Ground-state phase diagram of the Ising model on the lattice of A15 chains

The infinite lattice of A15 chains has sites (0,2,−1), (2,−1,0), (2,1,0), (0,2,1), (−1,0,2), (1,0,2), repeated with periods (4,0,0), (0,4,0) and (0,0,4), with metric R² = x² + y² + z². Each site has a spin σ = ±1, and H = Σ J σᵢσⱼ, counting each pair once, with couplings labelled by symmetry class.

class | R² | example | pairs per site
1 | 4 | (2,−1,0) to (2,1,0) | 1
2 | 6 | (2,1,0) to (0,2,1) | 4
3 | 14 | (−2,1,0) to (1,0,2) | 8
5 | 20 | (−2,−1,0) to (2,1,0) | 2

Bound the ground-state energy per site, E₀, for all real J₁, J₂, J₃ and J₅.

With spatial averages C = ⟨σᵢσⱼ⟩, the energy per site is E = J₁C₁ + 4J₂C₂ + 8J₃C₃ + 2J₅C₅. An inequality that holds in every state of a small cluster can be averaged over all the cluster's symmetry images. That makes it a linear constraint on these moments in any configuration, periodic or not. Below, a, b, c, … are the values on a cluster's sites, in order, and brackets give the classes of their pairs.

On the triangle a (2,−1,0), b (2,1,0), c (0,2,1) [ab in class 1; bc in 2; ac in 3], ⟨(a−b+c)²⟩ = 3 − 2C₁ − 2C₂ + 2C₃ ≥ 1, as the sum is odd, so L₁ = 1 − C₁ − C₂ + C₃ ≥ 0.
On the sites of L₁, (b+c−a)² ≥ 1 gives L₂ = 1 − C₁ + C₂ − C₃ ≥ 0.
On the triangle a (−2,1,0), b (0,2,1), c (1,0,2) [ab, bc in 2; ac in 3], (a−b+c)² ≥ 1 gives L₃ = 1 − 2C₂ + C₃ ≥ 0.
On (−2,−1,0), (2,1,0), (1,0,2) [bc in 2; ac in 3; ab in 5], (a+b−c)² ≥ 1 gives L₄ = 1 − C₂ − C₃ + C₅ ≥ 0.
On (0,2,−1), (−2,−1,0), (1,0,2) [all pairs in class 3], (a+b+c)² ≥ 1 gives L₅ = 1 + 3C₃ ≥ 0.
On (−2,−1,0), (0,2,1), (1,0,2) [bc in 2; ab, ac in 3], (b+c−a)² ≥ 1 gives L₆ = 1 + C₂ − 2C₃ ≥ 0.
On (2,1,0), (0,2,1), (1,0,2) [all pairs in class 2], (a+b+c)² ≥ 1 gives L₇ = 1 + 3C₂ ≥ 0.
On (2,−1,0), (2,1,0), (1,0,2) [ab in 1; ac, bc in 2], (a+b−c)² ≥ 1 gives L₈ = 1 + C₁ − 2C₂ ≥ 0.
On (2,−1,0), (2,1,0), (−1,0,2) [ab in 1; ac, bc in 3], (a+b−c)² ≥ 1 gives L₉ = 1 + C₁ − 2C₃ ≥ 0.
On the sites of L₉, (a+b+c)² ≥ 1 gives L₁₀ = 1 + C₁ + 2C₃ ≥ 0.
On a (−1,0,−2), b (−2,−1,0), c (2,1,0), d (0,2,1), e (1,0,2) [ab, cd, ce, de in 2; ac, ad, bd, be in 3; ae, bc in 5], ⟨(c+d+e−a−b)²⟩ = 5 + 8C₂ − 8C₃ − 4C₅ ≥ 1, so L₁₁ = 1 + 2C₂ − 2C₃ − C₅ ≥ 0.
On the sites of L₁₁, ⟨(a+b+c+d+e)²⟩ = 5 + 8C₂ + 8C₃ + 4C₅ ≥ 1, so L₁₂ = 1 + 2C₂ + 2C₃ + C₅ ≥ 0.
On a (2,−1,0), b (2,1,0), c (0,2,1), d (1,0,2), e (3,0,2) [ab, de in 1; ad, ae, bc, bd, be, cd in 2; ac, ce in 3], ⟨(a+b+c+d+e)²⟩ = 5 + 4C₁ + 12C₂ + 4C₃ ≥ 1, so L₁₃ = 1 + C₁ + 3C₂ + C₃ ≥ 0.
On a (1,0,−2), b (0,2,−1), c (−2,−1,0), d (−2,1,0), e (2,1,0), f (0,2,1), g (1,0,2) [bf, cd in 1; ab, ae, bd, be, df, ef, eg, fg in 2; ac, ad, af, bc, bg, cf, cg, dg in 3; ag, de in a further class 4, with R² = 16; ce in 5], ⟨(a+b+c+d−e+f+g)²⟩ = 7 + 4C₁ + 16C₃ − 2C₅ ≥ 1, so L₁₄ = 3 + 2C₁ + 8C₃ − C₅ ≥ 0.
On a (−1,0,−2), b (1,0,−2), c (−2,−1,0), d (2,−1,0), e (−2,1,0), f (2,1,0), g (−1,0,2), k (1,0,2) [ab, ce, df, gk in 1; ac, ae, bd, bf, cg, dk, eg, fk in 2; ad, af, bc, be, ck, dg, ek, fg in 3; ag, bk, cd, ef in 4; ak, bg, cf, de in 5], ⟨(b+c+e+k−a−d−f−g)²⟩ = 8 − 16C₂ + 16C₃ − 8C₅, so L₁₅ = 1 − 2C₂ + 2C₃ − C₅ ≥ 0.
On a (0,−2,−1), b (0,2,−1), c (−2,−1,0), d (2,−1,0), e (−2,1,0), f (2,1,0), g (0,2,1), k (−1,0,2), l (1,0,2), add these lines, whose means follow the arrows:
  2(bg + ce + df + kl) → 8C₁
  2(eg + fg + gk + gl) + ac + ad + be + bf + ck + dl + ek + fl → 16C₂
  3(cl + dk + el + fk) + 2(ae + af + ak + al + bc + bd + bk + bl + cg + dg) → 32C₃
  2ag + cf + de → 4C₅
Over 2⁹ states the least sum is −12, so L₁₆ = 3 + 2C₁ + 4C₂ + 8C₃ + C₅ ≥ 0.
On a (−1,0,−2), b (1,0,−2), c (0,−2,−1), d (0,2,−1), e (−2,−1,0), f (2,−1,0), g (−2,1,0), k (2,1,0), l (0,−2,1), m (0,2,1), o (−1,0,2), p (1,0,2), add:
  3(ab + cl + dm + eg + fk + op) → 18C₁
  ac + ad + ae + ag + bc + bd + bf + bk + ce + cf + dg + dk + el + eo + fl + fp + gm + go + km + kp + lo + lp + mo + mp → 24C₂
  2(af + ak + al + am + be + bg + bl + bm + cg + ck + co + cp + de + df + do + dp + em + ep + fm + fo + gl + gp + kl + ko) → 48C₃
Over 2¹² states the least sum is −18, so L₁₇ = 3 + 3C₁ + 4C₂ + 8C₃ ≥ 0.

These enclose a polytope with 17 vertices. As E is linear, its least value at a vertex bounds E₀ from below.

vertex | k with Lₖ = 0 | C₁ | C₂ | C₃ | C₅ | E
I | 1, 2, 3, 4, 6, 8, 9, 11, 15 | 1 | 1 | 1 | 1 | J₁ + 4J₂ + 8J₃ + 2J₅
II | 1, 2, 5, 7, 11, 15 | 1 | −1/3 | −1/3 | 1 | (3J₁ − 4J₂ − 8J₃ + 6J₅)/3
III | 5, 7, 12, 13, 16, 17 | 1/3 | −1/3 | −1/3 | 1/3 | (J₁ − 4J₂ − 8J₃ + 2J₅)/3
IV | 4, 8, 9, 10, 12, 13, 16, 17 | −1 | 0 | 0 | −1 | −J₁ − 2J₅
V | 1, 2, 5, 7, 12 | 1 | −1/3 | −1/3 | 1/3 | (3J₁ − 4J₂ − 8J₃ + 2J₅)/3
VI | 1, 3, 5, 15 | 1/3 | 1/3 | −1/3 | −1/3 | (J₁ + 4J₂ − 8J₃ − 2J₅)/3
VII | 1, 3, 4, 5, 12 | 1/3 | 1/3 | −1/3 | −1 | (J₁ + 4J₂ − 8J₃ − 6J₅)/3
VIII | 2, 6, 7, 11 | 1/3 | −1/3 | 1/3 | −1/3 | (J₁ − 4J₂ + 8J₃ − 2J₅)/3
IX | 2, 4, 6, 7, 12 | 1/3 | −1/3 | 1/3 | −1 | (J₁ − 4J₂ + 8J₃ − 6J₅)/3
X | 5, 7, 11, 13, 14, 15, 17 | 1/3 | −1/3 | −1/3 | 1 | (J₁ − 4J₂ − 8J₃ + 6J₅)/3
XI | 3, 5, 8, 10, 14, 15 | −1/3 | 1/3 | −1/3 | −1/3 | (4J₂ − J₁ − 8J₃ − 2J₅)/3
XII | 3, 4, 5, 8, 10, 12, 16 | −1/3 | 1/3 | −1/3 | −1 | (4J₂ − J₁ − 8J₃ − 6J₅)/3
XIII | 6, 7, 9, 11, 13 | −1/3 | −1/3 | 1/3 | −1/3 | (8J₃ − J₁ − 4J₂ − 2J₅)/3
XIV | 4, 6, 7, 9, 12, 13 | −1/3 | −1/3 | 1/3 | −1 | (8J₃ − J₁ − 4J₂ − 6J₅)/3
XV | 1, 2, 4, 12 | 1 | 0 | 0 | −1 | J₁ − 2J₅
XVI | 5, 10, 14, 16, 17 | −1/3 | 1/6 | −1/3 | −1/3 | (2J₂ − J₁ − 8J₃ − 2J₅)/3
XVII | 8, 9, 10, 11, 13, 14, 15, 17 | −1 | 0 | 0 | 1 | 2J₅ − J₁

Periodic structures realize these:
I: σ = +1 everywhere.
II: σ = −1 only where z ≡ 1 mod 2 (6-site cell).
III: σ = −1 only where z ≡ 1, 2 mod 4 (6-site cell).
IV: σ = −1 only where x − y + z ≡ 1 mod 4 (6-site cell).
V: σ = −1 only at (0,2,−1), (0,−2,1), (0,2,1), (1,0,2), (3,0,2), (0,2,3), with periods (4,0,0), (0,4,4), (0,4,−4) (12-site cell).
VI: σ = −1 only where y + z ≡ 1, 3 mod 8 (12-site cell).
VII: σ = −1 only where y + z ≡ 1, 2, 3 mod 8 (12-site cell).
VIII: σ = −1 only where 2x + y + z ≡ 1, 3 mod 8 (12-site cell).
IX: σ = −1 only where 3y + z ≡ 1, 2, 3 mod 8 (12-site cell).
X: σ = −1 only at (3,0,−2), (0,2,−1), (0,−2,1), (0,2,1), (1,0,2), (0,2,3), with periods (4,0,0), (0,4,4), (0,4,−4) (12-site cell).
XI: σ = −1 only where 2x + 3y + z ≡ 0, 1, 3 mod 8 (12-site cell).
XII: σ = −1 only at (3,0,−2), (0,2,−1), (2,1,0), (2,3,0), (0,2,1), (3,0,2), with periods (4,0,0), (0,4,4), (0,4,−4) (12-site cell).
XIII: σ = −1 only where 2x + y + z ≡ 0, 5, 7 mod 8 (12-site cell).
XIV: σ = −1 only at (1,0,−2), (0,2,−1), (2,−1,0), (0,2,1), (1,0,2), (2,1,4), with periods (4,0,0), (0,4,4), (0,4,−4) (12-site cell).
XV: σ = −1 only at (0,2,−1), (−2,−1,0), (−2,1,0), (−2,3,0), (0,2,1), (−1,0,2), (1,0,2), (3,0,2), (5,0,2), (0,2,3), (2,1,4), (0,2,5), with periods (4,4,4), (4,−4,4), (−4,4,4) (24-site cell).
XVI: σ = −1 only at (1,0,−6), (0,2,−5), (0,2,−1), (2,1,0), (2,3,0), (2,7,0), (0,−2,1), (0,2,1), (1,0,2), (2,1,4), (1,0,6), (3,0,6), with periods (4,0,0), (0,4,4), (0,8,−8) (24-site cell).
XVII: σ = −1 only at (−1,0,−2), (3,0,−2), (0,−2,−1), (2,−1,0), (−2,1,0), (2,3,0), (0,2,1), (1,0,2), (5,0,2), (0,−2,3), (2,1,4), (0,2,5), with periods (4,4,4), (4,−4,4), (−4,4,4) (24-site cell).

As all 17 are realized, the bound is always exact. A realized vertex is a ground state wherever no adjacent vertex (in brackets) is lower, for example:
XV: J₂ + 2J₃ + J₅ ≥ 0 (I), 2J₅ ≥ J₂ + 2J₃ (V), 2J₂ ≥ J₁ + 4J₃ (VII), 4J₃ ≥ J₁ + 2J₂ (IX).
XVI: J₁ + 2J₅ ≥ 3J₂ (III), 4J₃ ≥ J₁ + J₂ + 2J₅ (IV), J₁ + 4J₅ ≥ 3J₂ (X), J₂ ≥ 0 (XI), J₂ ≥ 2J₅ (XII), 4J₃ + 4J₅ ≥ J₁ + J₂ (XVII).
XVII: J₁ + 2J₂ + 4J₃ ≥ 0 (I), J₅ ≤ 0 (IV), J₁ ≥ J₂ + 2J₃ (X), J₁ + 2J₂ ≥ 4J₃ + 4J₅ (XI), J₁ + 4J₃ ≥ 2J₂ + 4J₅ (XIII), J₁ + J₂ ≥ 4J₃ + 4J₅ (XVI).

The last table starts from the box in which each moment has its own range, and admits the Lₖ by cluster size. It counts the region's vertices and those that a structure realizes. The searches whose results were kept took 1 s.

inequalities | vertices | realized | relative volume
none | 16 | 1 | 17.0
up to 3 sites | 18 | 9 | 1.62
up to 5 sites | 18 | 14 | 1.20
up to 7 sites | 20 | 15 | 1.18
up to 8 sites | 19 | 16 | 1.01
up to 9 sites | 19 | 17 | 1.005
up to 12 sites | 17 | 17 | 1.000